Sharing out the kinetic energy in BeH₂⁵⁺ as an evenly spaced chain

Nuclei 1–3, of charges 1, 4, 1, are fixed on the z axis at 0, 2 and 4. An electron in ℝ³, at distances r₁, r₂, r₃ from them, has H = −½Δ − 1/r₁ − 4/r₂ − 1/r₃ in atomic units. How well do fragments of fewer than 3 nuclei bound its ground energy E from below?

Bounds are rounded outwards (lower ones down, upper ones up). Gaps, and the percentages of them closed, come from the printed bounds.

The point group D∞h makes the sites within {1,3} equivalent. The distances are
site | to 1 | to 2 | to 3
1 | 0 | 2 | 4
2 | 2 | 0 | 2

If H is an average of Hamiltonians with charges on fewer sites, E is at least the average of their ground energies, since H's ground state is a trial state for each of these fragments. If each fragment's weight is shared among its images under D∞h, it's enough to match the total charges 2 on {1,3} and 4 on {2}. Single atoms do best with charge 6 each and the weights 1/3 and 2/3, which gives E ≥ −18. For more sites, a search with linear programs picks weights, and charges in steps of 0.5. Pairs are certified in spheroidal coordinates.

With nearest-neighbour pairs:
−½Δ − 2/r₁ − 4/r₂ (sites 2 apart) ≥ −9.003, weight 1
Its images average to H, so E ≥ −9.003.

With all pairs allowed, the search finds nothing better than −9.003.

All 3 nuclei together, with 20 Sturmian shells each, give −9.019 ≤ E ≤ −8.971 in 0.2 s. Gaps are measured from −8.971.
fragments | site sets tried | lower | gap/(−E) | previous gap closed | added time
atoms | 2 | −18 | 101% | – | –
nearest-neighbour pairs | 1 | −9.003 | 0.36% | >99% | 0.1 s
all pairs | 2 | −9.003 | 0.36% | 0% | 60 ms

By weight, the chosen pairs are 2.00 apart, against 2.67 over all 3 pairs. Searching again without one pair and its equivalents takes −9.003 to −12.751 for {1,2}. The pair bound lets each fragment choose its own state, with these uncertified moments:
state | ⟨−½Δ⟩ | ⟨1/r⟩ at 1,3 | ⟨1/r⟩ at 2
{1,2}, charges 2, 4 | 7.99 | 0.502 | 4.00
all 3 | 8.0 | 0.500 | 4.00

The nuclei repel by at least 4.250, so the −9.003 from nearest-neighbour pairs, unlike the atoms' bound, puts this geometry above −8, the energy of Be³⁺ and 2 distant bare nuclei.